Three-index conditions on a few orbitals: quartet ZrF at 2.3 Å, (11e, 10o)

The bond is stretched from 1.89 to 2.3 Å. H is the Coulomb Hamiltonian of 11 electrons in the 10 natural orbitals of a ⁴A₂ CASSCF/def2-SVP (core potential on Zr) solution, with 5 inner orbitals (3 a₁, 1 b₁, 1 b₂) kept full. This finite model is defined by its integrals in double precision, and its lower bounds say nothing about the continuum.

Orbitals (C2v labels; main atomic weights; outer means beyond the valence shells):
1 (a₁): F 2sσ
2 (b₁), 3 (b₂): F 2pπ
4 (a₁): σ on F; F 2p 86%
5 (a₁): Zr 5sσ
6 (a₁), 7 (a₂): Zr 4dδ
8 (a₁): partly outer F pσ
9 (b₁), 10 (b₂): outer F pπ

The determinant Φ with occupations |2222111000⟩ and unpaired spins up lies at −145.8410 hartree. E is H's lowest quartet eigenvalue, in millihartree (mEh) from there, and −E will be called the correlation energy. On which orbitals must T1 and T2′ be imposed to mend the DQG lower bound?

Energy bounds are rounded outwards (lower ones down, upper ones up). The gaps and percentages that follow come from the printed numbers.

⟨H⟩ is linear in the one- and two-electron density matrices (the moments), so its minimum under conditions that every state obeys is a lower bound, here certified in interval arithmetic. The minimizing moments are called the optimum. With annihilators a, occupations n = a†a and their total N, ⟨B†B⟩ ≥ 0 for any linear combination B of monomials aa (D), a†a† (Q) or a†a (G). For aaa (T1) or a†aa (T2), the three-electron terms cancel in ⟨B†B + BB†⟩ ≥ 0. T2′ is ⟨B†B + CC†⟩ ≥ 0, where C is of type a†aa and B adds single annihilators to it. The moments are averaged over the quartet (Ψ's below, too), and obey the sum rules ⟨S²⟩ = 15/4 and ⟨X(N − 11)⟩ = 0 for X = 1 or a†a.

Full CI (5,008 ⁴A₂ functions) gives a state Ψ with the leading weights |2222111000⟩ 0.968, |2121111110⟩ 0.0063, |2211111101⟩ 0.0063, |2112111011⟩ 0.0058, |2220111200⟩ 0.0048, |2022111020⟩ 0.0034 and occupations 1.999, 1.980, 1.980, 1.976, 1.000, 1.000, 1.000, 0.024, 0.020, 0.020. Ψ proves E ≤ −104.267 and is numerically exact, so a lower bound's gap to that is its own slack. DQG gives E ≥ −109.92 in 0.9 s, a gap of 5.653 mEh, or 5.4% of the correlation energy.

Restricted to k orbitals, T1 and T2′ are matrices with one row for each operator, or k(2k² − k + 1) spin-adapted rows. The DQG optimum, with (uncertified) occupations 1.998, 1.975, 1.975, 1.971, 1.009, 1.001, 1.001, 0.025, 0.022, 0.022, violates them by over 10⁻⁵ on 30 of the 45 pairs, 112 of the 120 triples and 210 of the 210 quadruples of orbitals. An eigenvalue is the least value of a condition's mean square over B with coefficients of norm 1. Each line below adds the conditions on one of the most violated sets to DQG, or on all sets of a size at once, as separate matrices.
orbitals | rows | lowest eigenvalue | E ≥ | DQG gap closed
{4,6} | 14 | −0.0036 | −109.90 | 0.4%
{4,7} | 14 | −0.0036 | −109.90 | 0.4%
{5,6,8} | 48 | −0.0040 | −109.88 | 0.7%
{5,7,8} | 48 | −0.0040 | −109.88 | 0.7%
{4,6,9} | 48 | −0.0036 | −109.90 | 0.4%
{4,5,6,8} | 116 | −0.0062 | −109.76 | 2.8%
{4,5,7,8} | 116 | −0.0062 | −109.76 | 2.8%
{2,5,6,8} | 116 | −0.0042 | −109.87 | 0.9%
{3,5,6,8} | 116 | −0.0042 | −109.87 | 0.9%
all pairs | 630 | – | −109.62 | 5.3%
all triples | 5760 | – | −108.32 | 28%

Now grow the best of those quadruples, 4 [σ on F], 5 [Zr 5sσ], 6 [Zr 4dδ] and 8 [partly outer F pσ], by adding each time the orbital that exposes the lowest eigenvalue. The DQG optimum violates T1 on the set. For B = a₈↑a₆↓a₆↑ (braces are anticommutators), {B†, B} = n₆↑n₆↓n₈↑ + (1−n₆↑)(1−n₆↓)(1−n₈↑) = 1 − n₆↑ − n₆↓ − n₈↑ + n₆↑n₆↓ + n₆↑n₈↑ + n₆↓n₈↑ has the rounded mean 0.000 in Ψ, but −0.003 in that optimum.
The DQG optimum violates T2′ on the set. For B = a†₄↓a₆↓a₆↑, {B†, B} = (1−n₄↓)n₆↑n₆↓ + n₄↓(1−n₆↑)(1−n₆↓) = n₄↓ − n₄↓n₆↑ − n₄↓n₆↓ + n₆↑n₆↓ has the rounded mean 0.000 in Ψ, but −0.004 in that optimum. With 116 rows on {4,5,6,8} (1.2 s), E ≥ −109.76: 2.8% of the DQG gap is closed.

Adding orbital 1, 2, 3, 7, 9 or 10 would expose an eigenvalue of −0.00065, −0.0034, −0.0034, −0.0060, −0.0034 or −0.0034, so 7 [Zr 4dδ] is next. The previous optimum violates T1 on the enlarged set. For B = a₈↑a₇↓a₇↑, {B†, B} = n₇↑n₇↓n₈↑ + (1−n₇↑)(1−n₇↓)(1−n₈↑) = 1 − n₇↑ − n₇↓ − n₈↑ + n₇↑n₇↓ + n₇↑n₈↑ + n₇↓n₈↑ has the rounded mean 0.000 in Ψ, but −0.003 in that optimum.
The previous optimum violates T2′ on the enlarged set. For B = a†₄↓a₇↓a₇↑, {B†, B} = (1−n₄↓)n₇↑n₇↓ + n₄↓(1−n₇↑)(1−n₇↓) = n₄↓ − n₄↓n₇↑ − n₄↓n₇↓ + n₇↑n₇↓ has the rounded mean 0.000 in Ψ, but −0.004 in that optimum. With 230 rows on {4,5,6,7,8} (1.2 s), E ≥ −109.59: 5.8% of the DQG gap is closed.

Adding orbital 1, 2, 3, 9 or 10 would expose an eigenvalue of −0.00070, −0.0038, −0.0038, −0.0041 or −0.0041, so 9 [outer F pπ] is next. The previous optimum violates T1 on the enlarged set. For B = a₉↑a₅↓a₅↑, {B†, B} = n₅↑n₅↓n₉↑ + (1−n₅↑)(1−n₅↓)(1−n₉↑) = 1 − n₅↑ − n₅↓ − n₉↑ + n₅↑n₅↓ + n₅↑n₉↑ + n₅↓n₉↑ has the rounded mean 0.000 in Ψ, but −0.003 in that optimum.
The previous optimum violates T2′ on the enlarged set. For B = a†₉↓a₈↑a₄↑, {B†, B} = n₄↑n₈↑(1−n₉↓) + (1−n₄↑)(1−n₈↑)n₉↓ = n₉↓ + n₄↑n₈↑ − n₄↑n₉↓ − n₈↑n₉↓ has the mean 0.0005 in Ψ, but −0.0004 in that optimum. With 402 rows on {4,5,6,7,8,9} (1.6 s), E ≥ −109.49: 7.6% of the DQG gap is closed.

Adding orbital 1, 2, 3 or 10 would expose an eigenvalue of −0.00069, −0.0036, −0.0050 or −0.0049, so 3 [F 2pπ] is next. With 644 rows on {3,4,5,6,7,8,9} (1.6 s), E ≥ −109.32: 11% of the DQG gap is closed.

Adding orbital 1, 2 or 10 would expose an eigenvalue of −0.00087, −0.0057 or −0.0075, so 10 [outer F pπ] is next. With 968 rows on {3,4,5,6,7,8,9,10} (3.4 s), E ≥ −107.99: 34% of the DQG gap is closed.

Adding orbital 1 or 2 would expose an eigenvalue of −0.0011 or −0.0058, so 2 [F 2pπ] is next. With 1,386 rows on {2,3,4,5,6,7,8,9,10} (5.7 s), E ≥ −106.47: 61% of the DQG gap is closed.

Orbital 1 [F 2sσ] comes last. With 1,910 rows on {1,2,3,4,5,6,7,8,9,10} (18 s), E ≥ −104.539: 95% of the DQG gap is closed, and 0.272 mEh (0.26% of the correlation energy) is left.

So 9 of the 10 orbitals, with 73% of the rows, bring 64% of what all 10 gain.